Four estimates tested against bounds for the Bose–Hubbard model on a hexagon

The bonds ⟨ij⟩ are 1–2, 1–6, 2–3, 3–4, 4–5, 5–6. N bosons have H = −Σ t(bᵢ†bⱼ + bⱼ†bᵢ) + Σ U nᵢ(nᵢ − 1)/2. On which side of the lowest eigenvalue E₀ do the usual estimates from three moments of a state φ fall?
  (a) N = 3; t = 1; U = −2; φ is spread over all configurations
  (b) N = 3; t = 1; U = 1; φ is built from a configuration of lowest energy

Bounds are rounded outwards (lower ones down, upper ones up), while estimates and Ritz values are rounded to the nearest. Percentages come from the rounded numbers as printed.

(a) Use the symmetric wavefunction ψ of the N positions, labelled by the sites' occupations. A hop from a site with n bosons then carries a factor n. No off-diagonal element is positive, so by Perron–Frobenius some ground state is nonnegative and has every symmetry. Up to the site permutations (1 2 3 4 5 6) and (1 3)(4 6), the amplitudes (with their weights) are ψ₁ on 300000 (6), ψ₂ on 210000 (36), ψ₃ on 201000 (36), ψ₄ on 200100 (18), ψ₅ on 111000 (36), ψ₆ on 110100 (72), ψ₇ on 101010 (12). The weight w counts the configurations that share an amplitude, times N!/Π nᵢ!. H is symmetric for the squared norm Σ wψ², and ⟨H⟩ = Σ wψ(Hψ)/Σ wψ². On the amplitudes, H acts as
  (Hψ)₁ = −6ψ₁ − 6ψ₂
  (Hψ)₂ = −ψ₁ − 4ψ₂ − ψ₃ − 2ψ₅
  (Hψ)₃ = −ψ₂ − 2ψ₃ − ψ₄ − 2ψ₅ − 2ψ₆
  (Hψ)₄ = −2ψ₃ − 2ψ₄ − 4ψ₆
  (Hψ)₅ = −2ψ₂ − 2ψ₃ − 2ψ₆
  (Hψ)₆ = −ψ₃ − ψ₄ − ψ₅ − 2ψ₆ − ψ₇
  (Hψ)₇ = −6ψ₆

φ = (1, 1, 1, 1, 1, 1, 1) has Hφ = (−12, −8, −8, −8, −6, −6, −6) and H²φ = (120, 64, 56, 56, 44, 40, 36). Its means of H, H² and H³ are −1512/216, 10944/216, −80640/216, so its energy is η = −7, with variance σ² = 5/3 and third central moment κ = 14/3. In the span of φ and Hφ, the Ritz values are η + y ± √(y² + σ²) with y = κ/(2σ²), here −28/5 ± √(49/25 + 5/3) ≈ −7.504, −3.696, and φ's squared overlap with the lower state is p = [1 + y/√(y² + σ²)]/2 ≈ 0.868.

For any positive ψ, the lowest level is a weighted average of the entry-by-entry ratios Hψ/ψ, as the overlap of ψ with that nonnegative ground state shows. So the least ratio is a lower bound (Barta), while ⟨H⟩ is an upper bound. ψ = (45, 16, 7, 5, 7, 4, 3) gives Hψ = (−366, −130, −57, −40, −54, −30, −24), with ratios of about −8.13, −8.125, −8.14, −8, −7.71, −7.5, −8. The least gives E₀ ≥ −57/7 ≥ −8.1429, and ⟨H⟩ = (−98820 − 74880 − 14364 − 3600 − 13608 − 8640 − 864)/(12150 + 9216 + 1764 + 450 + 1764 + 1152 + 108) = −5966/739 ≤ −8.0730.

Hence −8.1429 ≤ E₀ ≤ −8.0730, a gap of 3.4% of the trial energy's depth below the best unsymmetrized configuration (at −6). Numerically (uncertified) E₀ ≈ −8.0810, so the lower bound has 89% of the slack.

Set against that enclosure, the estimates from φ (with the Ritz values and p unrounded) are
  Weinstein, η − σ: −8.291, below E₀
  Temple, η − σ²/(β − η) with the upper Ritz value for β: −7.504, above E₀
  Davidson, which multiplies the lower Ritz value's gain on η by 2 − p: −7.571, above E₀
  connected moments, η − σ⁴/κ: −7.595, above E₀
Temple's formula has returned the lower Ritz value, an upper bound: it needs a β that is at most the second level.

(b) Now
  (Hψ)₁ = 3ψ₁ − 6ψ₂
  (Hψ)₂ = −ψ₁ − ψ₂ − ψ₃ − 2ψ₅
  (Hψ)₃ = −ψ₂ + ψ₃ − ψ₄ − 2ψ₅ − 2ψ₆
  (Hψ)₄ = −2ψ₃ + ψ₄ − 4ψ₆
  (Hψ)₅ = −2ψ₂ − 2ψ₃ − 2ψ₆
  (Hψ)₆ = −ψ₃ − ψ₄ − ψ₅ − 2ψ₆ − ψ₇
  (Hψ)₇ = −6ψ₆

φ = (0, 0, 0, 0, 1, 0, 0) has Hφ = (0, −2, −2, 0, 0, −1, 0) and H²φ = (12, 4, 2, 8, 10, 4, 6). Its means of H, H² and H³ are 0/36, 360/36, −720/36, so η = 0, with σ² = 10 and κ = −20. The Ritz values are −1 ± √(1 + 10) ≈ −4.317, 2.317, and p ≈ 0.349.

ψ = (19, 27, 33, 35, 36, 41, 44) gives Hψ = (−105, −151, −183, −195, −202, −230, −246), with ratios of about −5.53, −5.59, −5.55, −5.57, −5.61, −5.61, −5.59. The least gives E₀ ≥ −101/18 ≥ −5.6112, and ⟨H⟩ = (−11970 − 146772 − 217404 − 122850 − 261792 − 678960 − 129888)/(2166 + 26244 + 39204 + 22050 + 46656 + 121032 + 23232) ≤ −5.5941.

Hence −5.6112 ≤ E₀ ≤ −5.5941, a gap of 0.31% of the trial energy's depth below the best unsymmetrized configuration (at 0). Numerically E₀ ≈ −5.5943, so the lower bound has 99% of the slack.

Set against that enclosure, the estimates from φ (with the Ritz values and p unrounded) are
  Weinstein: −3.162, above E₀
  Temple: −4.317, above E₀
  Davidson: −7.126, below E₀
  connected moments: 5.000, above E₀
Weinstein's interval η ± σ always holds some level, but here not the lowest.